From DQ towards DQG, one inequality at a time: 3-fluorocyclopropene (C₃H₃F) with C3–H3 at 1.6 Å, (6e, 6o)

The model geometry is Cs, with these bond lengths in Å: C1–C2 1.31; C1–C3, C2–C3 1.48; C3–F 1.38; C1–H1, C2–H2 1.06; C3–H3 1.08. Angles: F–C3–C1 118°, H3–C3–C1 125°, H1–C1–C3 145°. Dihedrals: C2–C3–C1–H1 177°, F–C3–C1–C2 about −105°, H3–C3–C1–C2 about 110°. From there C3–H3 is set to 1.6 Å, the pieces moving rigidly. H is the Coulomb Hamiltonian of 6 electrons in the 6 natural orbitals of a ¹A′ CASSCF/cc-pVDZ solution, with 12 inner orbitals (8 a′, 4 a″) kept full. This finite model is defined by its integrals in double precision, and its lower bounds say nothing about the continuum.

Orbitals (Cs labels; main atomic weights):
1 (a′): σ(C1–C2); C1/C2 2p 78%, C1/C2 2s 17%
2 (a′): mixed; C1/C2 2p 78%, C3 2p 14%
3 (a′): σ(C3–H3); H3 1s 46%, C3 2p 24%
4 (a′): σ*(C3–H3); H3 1s 49%, C3 2p 28%
5 (a″): mixed; C1/C2 2p 99%
6 (a″): σ*(C1–C2); C1/C2 2p 55%, C1/C2 2s 38%

The determinant Φ with occupations |222000⟩ lies at −214.6141 hartree. E is H's lowest singlet eigenvalue, in millihartree (mEh) from there, and −E will be called the correlation energy. Starting from the DQ lower bound, how much does each short violated inequality of type G buy?

Energy bounds are rounded outwards (lower ones down, upper ones up). The gaps and percentages that follow come from the printed numbers.

⟨H⟩ is linear in the one- and two-electron density matrices (the moments), so its minimum under conditions that every state obeys is a lower bound, here certified in interval arithmetic. The minimizing moments are called the optimum. With annihilators a, occupations n = a†a and their total N, ⟨B†B⟩ ≥ 0 for any linear combination B of monomials aa (D), a†a† (Q) or a†a (G). The moments are spin-invariant, and obey the sum rules ⟨X(N − 6)⟩ = ⟨XS_z⟩ = 0 for X = 1 or a†a.

Full CI (95 ¹A′ functions) gives a state Ψ with the leading weights |222000⟩ 0.921, |220200⟩ 0.032, |202020⟩ 0.015, |112011⟩ 0.0083, |211020⟩ 0.0075, |211200⟩ 0.0065 and occupations 1.979, 1.942, 1.915, 0.081, 0.061, 0.021. Ψ proves E ≤ −89.67 and is numerically exact, so a lower bound's gap to that is its own slack. DQ gives E ≥ −208.4, a gap of 132% of the correlation energy, and DQG gives E ≥ −91.73 (2.3%, in 0.1 s). Each step below finds a few monomials that expose a violation in the last optimum, imposes the condition on all their combinations (a small block of its matrix), and minimizes again. Progress is given as a share of the way from DQ to DQG. Moments are uncertified, and those of the DQ optimum include the occupations 1.888, 1.896, 1.897, 0.088, 0.116, 0.113.

Step 1. The optimum violates G on orbital 5 [mixed]. For B = a†₅↑a₅↓, B†B = (1−n₅↑)n₅↓ = n₅↓ − n₅↑n₅↓ has the mean 0.005 in Ψ, but −0.021 in that optimum. Then E ≥ −206.0, up by 2.4, and 2.1% of the way.

Step 2. The optimum violates G on orbitals 1 [σ(C1–C2)], 2, 5 [mixed] and 6 [σ*(C1–C2)]. Take B₁ = a†₆↑a₁↑, B₂ = a†₂↑a₅↑ and B₃ = a†₂↓a₅↓.
rounded mean of | Ψ | after step 1
B₁†B₁ = n₁↑(1−n₆↑) = n₁↑ − n₁↑n₆↑ | 0.989 | 0.946
B₂†B₂ = (1−n₂↑)n₅↑ = n₅↑ − n₂↑n₅↑ | 0.024 | 0.046
B₃†B₃ = (1−n₂↓)n₅↓ = n₅↓ − n₂↓n₅↓ | 0.024 | 0.046
B₁†B₂ = a†₁↑a₆↑a†₂↑a₅↑ = −a†₁↑a†₂↑a₆↑a₅↑ | 0.032 | 0.203
B₁†B₃ = a†₁↑a₆↑a†₂↓a₅↓ = −a†₁↑a†₂↓a₆↑a₅↓ | 0.053 | 0.221
B₂†B₃ = a†₅↑a₂↑a†₂↓a₅↓ = −a†₂↓a†₅↑a₅↓a₂↑ | 0.004 | 0.000
For B = B₁ − 2B₂ − 2B₃, the last column gives ⟨B†B⟩ = 0.946 + 4×0.046 + 4×0.046 − 4×0.203 − 4×0.221 + 8×0.000 = −0.382, against 0.873 in Ψ. Then E ≥ −199.5, up by 6.5, and 7.6% of the way.

Step 3. The optimum violates G on orbitals 4 [σ*(C3–H3)] and 5 [mixed]. Take B₁ = a†₅↑a₄↑ and B₂ = a†₅↓a₄↓.
rounded mean of | Ψ | after step 2
B₁†B₁ = n₄↑(1−n₅↑) = n₄↑ − n₄↑n₅↑ | 0.039 | 0.001
B₂†B₂ = n₄↓(1−n₅↓) = n₄↓ − n₄↓n₅↓ | 0.039 | 0.001
B₁†B₂ = a†₄↑a₅↑a†₅↓a₄↓ = −a†₄↑a†₅↓a₅↑a₄↓ | 0.000 | −0.024
In the last column the cross term's size exceeds the Cauchy–Schwarz limit √(0.001×0.001) = 0.001. For B = B₁ + B₂, ⟨B†B⟩ = 0.001 + 0.001 − 2×0.024 = −0.046, against 0.078 in Ψ. Then E ≥ −199.2, up by 0.3, and 7.9% of the way.

Step 4. The optimum violates G on orbitals 3 [σ(C3–H3)], 4 [σ*(C3–H3)], 5 [mixed] and 6 [σ*(C1–C2)]. Take B₁ = a†₃↑a₄↑ and B₂ = a†₅↑a₆↑.
rounded mean of | Ψ | after step 3
B₁†B₁ = (1−n₃↑)n₄↑ = n₄↑ − n₃↑n₄↑ | 0.036 | 0.057
B₂†B₂ = (1−n₅↑)n₆↑ = n₆↑ − n₅↑n₆↑ | 0.009 | 0.000
B₁†B₂ = a†₄↑a₃↑a†₅↑a₆↑ = a†₄↑a†₅↑a₆↑a₃↑ | 0.000 | −0.036
In the last column B₂ has a mean square of about zero, which by Cauchy–Schwarz leaves no room for such a cross term. For B = B₁ + 2B₂, ⟨B†B⟩ = 0.057 + 4×0.000 − 4×0.036 = −0.087, against 0.072 in Ψ. Then E ≥ −198.9, up by 0.3, and 8.1% of the way.

Step 5. The optimum violates G on orbitals 1 [σ(C1–C2)], 2, 5 [mixed] and 6 [σ*(C1–C2)]. Take B₁ = a†₅↑a₂↑, B₂ = a†₂↓a₅↓ and B₃ = a†₁↑a₆↑.
rounded mean of | Ψ | after step 4
B₁†B₁ = n₂↑(1−n₅↑) = n₂↑ − n₂↑n₅↑ | 0.965 | 0.935
B₂†B₂ = (1−n₂↓)n₅↓ = n₅↓ − n₂↓n₅↓ | 0.024 | 0.060
B₃†B₃ = (1−n₁↑)n₆↑ = n₆↑ − n₁↑n₆↑ | 0.010 | 0.051
B₁†B₂ = a†₂↑a₅↑a†₂↓a₅↓ = a†₂↑a†₂↓a₅↓a₅↑ | −0.125 | −0.206
B₁†B₃ = a†₂↑a₅↑a†₁↑a₆↑ = −a†₁↑a†₂↑a₆↑a₅↑ | 0.032 | 0.182
B₂†B₃ = a†₅↓a₂↓a†₁↑a₆↑ = −a†₁↑a†₅↓a₆↑a₂↓ | −0.007 | 0.003
For B = B₁ + 2B₂ − 2B₃, the last column gives ⟨B†B⟩ = 0.935 + 4×0.060 + 4×0.051 − 4×0.206 − 4×0.182 − 8×0.003 = −0.197, against 0.529 in Ψ. Then E ≥ −195.2, up by 3.7, and 11% of the way.

Step 6. The optimum violates G on orbitals 4 [σ*(C3–H3)] and 5 [mixed]. Take B₁ = a†₄↑a₄↓ and B₂ = a†₅↑a₅↓.
rounded mean of | Ψ | after step 5
B₁†B₁ = (1−n₄↑)n₄↓ = n₄↓ − n₄↑n₄↓ | 0.000 | 0.013
B₂†B₂ = (1−n₅↑)n₅↓ = n₅↓ − n₅↑n₅↓ | 0.005 | 0.000
B₁†B₂ = a†₄↓a₄↑a†₅↑a₅↓ = a†₄↓a†₅↑a₅↓a₄↑ | 0.000 | 0.016
In the last column B₂ has a mean square of about zero, which by Cauchy–Schwarz leaves no room for such a cross term. For B = B₁ − B₂, ⟨B†B⟩ = 0.013 + 0.000 − 2×0.016 = −0.019, against 0.005 in Ψ. Then E ≥ −194.8, up by 0.4, and 12% of the way.

Step 7. The optimum violates G on orbitals 1 [σ(C1–C2)], 2, 5 [mixed] and 6 [σ*(C1–C2)]. Take B₁ = a†₆↓a₁↓, B₂ = a†₅↓a₂↓ and B₃ = a†₁↑a₆↑.
rounded mean of | Ψ | after step 6
B₁†B₁ = n₁↓(1−n₆↓) = n₁↓ − n₁↓n₆↓ | 0.989 | 0.947
B₂†B₂ = n₂↓(1−n₅↓) = n₂↓ − n₂↓n₅↓ | 0.965 | 0.940
B₃†B₃ = (1−n₁↑)n₆↑ = n₆↑ − n₁↑n₆↑ | 0.010 | 0.052
B₁†B₂ = a†₁↓a₆↓a†₅↓a₂↓ = −a†₁↓a†₅↓a₆↓a₂↓ | −0.012 | 0.000
B₁†B₃ = a†₁↓a₆↓a†₁↑a₆↑ = a†₁↑a†₁↓a₆↓a₆↑ | −0.067 | −0.191
B₂†B₃ = a†₂↓a₅↓a†₁↑a₆↑ = −a†₁↑a†₂↓a₆↑a₅↓ | 0.053 | 0.178
For B = B₁ − B₂ + 4B₃, the last column gives ⟨B†B⟩ = 0.947 + 0.940 + 16×0.052 − 2×0.000 − 8×0.191 − 8×0.178 = −0.233, against 1.178 in Ψ. Then E ≥ −193.0, up by 1.8, and 13% of the way.

Step 8. The optimum violates G on orbitals 1 [σ(C1–C2)], 3 [σ(C3–H3)] and 4 [σ*(C3–H3)]. Take B₁ = a†₁↑a₄↓ and B₂ = a†₁↑a₃↓.
rounded mean of | Ψ | after step 7
B₁†B₁ = (1−n₁↑)n₄↓ = n₄↓ − n₁↑n₄↓ | 0.000 | 0.020
B₂†B₂ = (1−n₁↑)n₃↓ = n₃↓ − n₁↑n₃↓ | 0.009 | −0.004
B₁†B₂ = (1 − n₁↑)a†₄↓a₃↓ | 0.000 | 0.028
The last column's −0.004 for B₂ is already impossible, and the cross term makes it worse. For B = B₁ − B₂, ⟨B†B⟩ = 0.020 − 0.004 − 2×0.028 = −0.040, against 0.009 in Ψ. Then E ≥ −192.9, up by 0.1, and 13% of the way.

Step 9. The optimum violates G on orbitals 1 [σ(C1–C2)] and 3 [σ(C3–H3)]. Take B₁ = a†₁↑a₃↑ and B₂ = a†₁↓a₃↓.
rounded mean of | Ψ | after step 8
B₁†B₁ = (1−n₁↑)n₃↑ = n₃↑ − n₁↑n₃↑ | 0.010 | −0.001
B₂†B₂ = (1−n₁↓)n₃↓ = n₃↓ − n₁↓n₃↓ | 0.010 | −0.001
B₁†B₂ = a†₃↑a₁↑a†₁↓a₃↓ = −a†₁↓a†₃↑a₃↓a₁↑ | 0.001 | −0.005
The last column's −0.001 for B₁ is already impossible, and the cross term makes it worse. For B = B₁ + B₂, ⟨B†B⟩ = −0.001 − 0.001 − 2×0.005 = −0.012, against 0.022 in Ψ. Then E ≥ −192.9, with no visible gain.

Step 10. The optimum violates G on orbitals 1 [σ(C1–C2)], 2 [mixed], 3 [σ(C3–H3)], 4 [σ*(C3–H3)], 5 [mixed] and 6 [σ*(C1–C2)]. Take B₁ = a†₂↑a₄↑, B₂ = a†₆↓a₅↓ and B₃ = a†₁↑a₃↑.
rounded mean of | Ψ | after step 9
B₁†B₁ = (1−n₂↑)n₄↑ = n₄↑ − n₂↑n₄↑ | 0.005 | 0.037
B₂†B₂ = n₅↓(1−n₆↓) = n₅↓ − n₅↓n₆↓ | 0.029 | 0.007
B₃†B₃ = (1−n₁↑)n₃↑ = n₃↑ − n₁↑n₃↑ | 0.010 | 0.002
B₁†B₂ = a†₄↑a₂↑a†₆↓a₅↓ = a†₄↑a†₆↓a₅↓a₂↑ | 0.000 | 0.012
B₁†B₃ = a†₄↑a₂↑a†₁↑a₃↑ = −a†₁↑a†₄↑a₃↑a₂↑ | 0.000 | −0.013
B₂†B₃ = a†₅↓a₆↓a†₁↑a₃↑ = a†₁↑a†₅↓a₆↓a₃↑ | 0.002 | 0.005
For B = B₁ − B₂ + 2B₃, the last column gives ⟨B†B⟩ = 0.037 + 0.007 + 4×0.002 − 2×0.012 − 4×0.013 − 4×0.005 = −0.044, against 0.066 in Ψ. Then E ≥ −192.7, up by 0.2, and 13% of the way.

Some later steps, taken in the same way:
step | type | the block's lowest eigenvalue | E ≥ | of the way | gap over −E
15 | G | −0.0056 | −191.7 | 14% | 114%
20 | G | −0.0044 | −191.3 | 15% | 113%
30 | G | −0.0010 | −190.9 | 15% | 113%
40 | G | −0.00064 | −190.7 | 15% | 113%

At step 10, withdrawing the block of step 1, 2, 3, 4, 5, 6, 7, 8, 9 or 10 would cost under 0.1, 1.7, under 0.1, 0.4, 3.9, 0.4, 2.0, 0.2, under 0.1 or 0.2 mEh. After step 40, the whole matrix still has an eigenvalue of −0.29 in G.